Beyond T2 with three-electron density matrices: HNP⁻ with P–N–H at 150°, (6e, 6o)

The model geometry is Cs, with these bond lengths in Å: P–N 1.65; N–H 1.04. Angle: H–N–P 108°. From there the angle P–N–H is set to 150°. H is the Coulomb Hamiltonian of 6 electrons in the 6 natural orbitals of a ¹A′ CASSCF/def2-SVP solution, with 9 inner orbitals (7 a′, 2 a″) kept full. This finite model is defined by its integrals in double precision, and its lower bounds say nothing about the continuum.

Orbitals (Cs labels; main atomic weights):
1 (a′): σ(P–N); N 2p 48%, P 3s 26%
2 (a′): σ(N–H); N 2p 50%, H 1s 36%
3 (a′): mixed; P 3p 43%, P 3s 29%
4 (a″): π*(P–N); P 3p 51%, N 2p 21%, non-valence 28%
5 (a′): σ*(N–H); H 1s 41%, N 2s 19%, non-valence 15%
6 (a′): σ*(P–N, N–H); P 3p 32%, N 2p 31%, non-valence 15%

The determinant Φ with occupations |222000⟩ lies at −395.4792 hartree. E is H's lowest singlet eigenvalue, in millihartree (mEh) from there, and −E will be called the correlation energy. How much of the gap that the two-electron conditions leave do the four three-electron conditions close, and which of them matter?

Energy bounds are rounded outwards (lower ones down, upper ones up). The gaps and percentages that follow come from the printed numbers.

⟨H⟩ is linear in the one- and two-electron density matrices (the moments), so its minimum under conditions that every state obeys is a lower bound, here certified in interval arithmetic. The minimizing moments are called the optimum. With annihilators a, occupations n = a†a and their total N, ⟨B†B⟩ ≥ 0 for any linear combination B of monomials aa (D), a†a† (Q) or a†a (G). For aaa (T1) or a†aa (T2), the three-electron terms cancel in ⟨B†B + BB†⟩ ≥ 0. The moments are spin-invariant, and obey the sum rules ⟨X(N − 6)⟩ = ⟨XS_z⟩ = 0 for X = 1 or a†a.

Full CI (100 ¹A′ functions) gives a state Ψ with the leading weights |222000⟩ 0.966, |220200⟩ 0.0091, |202020⟩ 0.0057, |121200⟩ 0.0022, |022002⟩ 0.0020, |211020⟩ 0.0020. Ψ proves E ≤ −53.4892 and is numerically exact, so a lower bound's gap to that is its own slack. With two-electron moments alone:
conditions | E ≥ | gap | gap over −E | seconds
DQG | −55.56 | 2.0708 | 3.9% | 0.1
DQG+T1 | −53.925 | 0.4358 | 0.81% | 0.2
DQG+T1+T2 | −53.5413 | 0.0521 | 0.097% | 0.8

T1 and T2 each ask only that a sum of two squares be positive. With three-electron moments as further unknowns, each square can be held positive alone: ⟨B†B⟩ ≥ 0 for B of type aaa (D3) and a†a†a† (Q3), which add up to T1, and a†aa (E3) and a†a†a (F3), which add up to T2. The sum rules, now also with X = a†a†aa, tie the 20 electron triples to the 15 pairs. The unknowns grow from 237 to 1,707, and the new conditions are matrices of these sizes, by spatial symmetry.
operators | a′ | a″
D3, Q3, spin 1/2 | 45 | 25
D3, Q3, spin 3/2 | 10 | 10
E3, F3, spin 1/2 | 140 | 76
E3, F3, spin 3/2 | 55 | 35

Each line below adds some of them to DQG+T1+T2. An eigenvalue is the least value of a condition's mean square over B with coefficients of norm 1, and the last column has those below −10⁻⁵ of the conditions left out, at the optimum found. That optimum is uncertified. Its three-electron moments do not enter ⟨H⟩ and need not be unique, so one violated inequality can sometimes be mended at no cost, even where the whole condition cannot.
added | E ≥ | gap over −E | share of the DQG+T1+T2 gap closed | seconds | eigenvalues
D3 and Q3 | −53.5411 | 0.097% | 0.4% | 6.6 | E3 −0.00087, F3 −0.00096
E3 | −53.4918 | 0.0049% | 95% | 7.8 | Q3 −0.00003, F3 −0.00004
F3 | −53.4923 | 0.0058% | 94% | 8.0 | D3 −0.00031, E3 −0.00044
E3 and F3 | −53.4895 | 0.00056% | 99.4% | 11 | –
all four | −53.4895 | 0.00056% | 99.4% | 11 | –

With D3 and Q3, the optimum violates F3, for example on orbitals 1 [σ(P–N)], 4 [π*(P–N)] and 6 [σ*(P–N, N–H)]. Take B₁ = a†₄↑a†₆↑a₄↓ and B₂ = a†₁↑a†₄↑a₄↓.
rounded mean of | Ψ | optimum
B₁†B₁ = (1−n₄↑)n₄↓(1−n₆↑) = n₄↓ − n₄↑n₄↓ − n₄↓n₆↑ + n₄↑n₄↓n₆↑ | 0.00000 | 0.00002
B₂†B₂ = (1−n₁↑)(1−n₄↑)n₄↓ | 0.00000 | 0.00000
B₁†B₂ = (1−n₄↑)n₄↓a†₁↑a₆↑ | 0.00000 | 0.00011
In the last column B₂ has a mean square of about zero, which by Cauchy–Schwarz leaves no room for such a cross term. For B = B₁ − B₂, ⟨B†B⟩ = 0.00002 + 0.00000 − 2×0.00011 = −0.00020, against 0.00000 in Ψ. T2 lets this pass, because the optimum's ⟨BB†⟩ is just large enough to make up for it. Imposing this 2×2 block alone gains next to nothing.

The optima can be compared with Ψ. In this selection, n with no arrow counts both spins.
rounded mean of | Ψ | all four | DQG+T1+T2 | DQG
n₁ | 1.986 | 1.986 | 1.986 | 1.985
n₂ | 1.977 | 1.977 | 1.977 | 1.975
n₃ | 1.968 | 1.968 | 1.968 | 1.967
n₄ | 0.027 | 0.027 | 0.027 | 0.029
n₅ | 0.025 | 0.025 | 0.025 | 0.026
n₆ | 0.017 | 0.017 | 0.017 | 0.018
a†₄↑a†₄↓a₃↓a₃↑ | −0.096 | −0.096 | −0.096 | −0.101
a†₅↑a†₅↓a₂↓a₂↑ | −0.076 | −0.076 | −0.076 | −0.077
a†₆↑a†₆↓a₁↓a₁↑ | −0.045 | −0.045 | −0.045 | −0.049

So −53.4895 ≤ E ≤ −53.4892. The three-electron conditions close the gap to 0.0003 mEh, for 14 times the run time.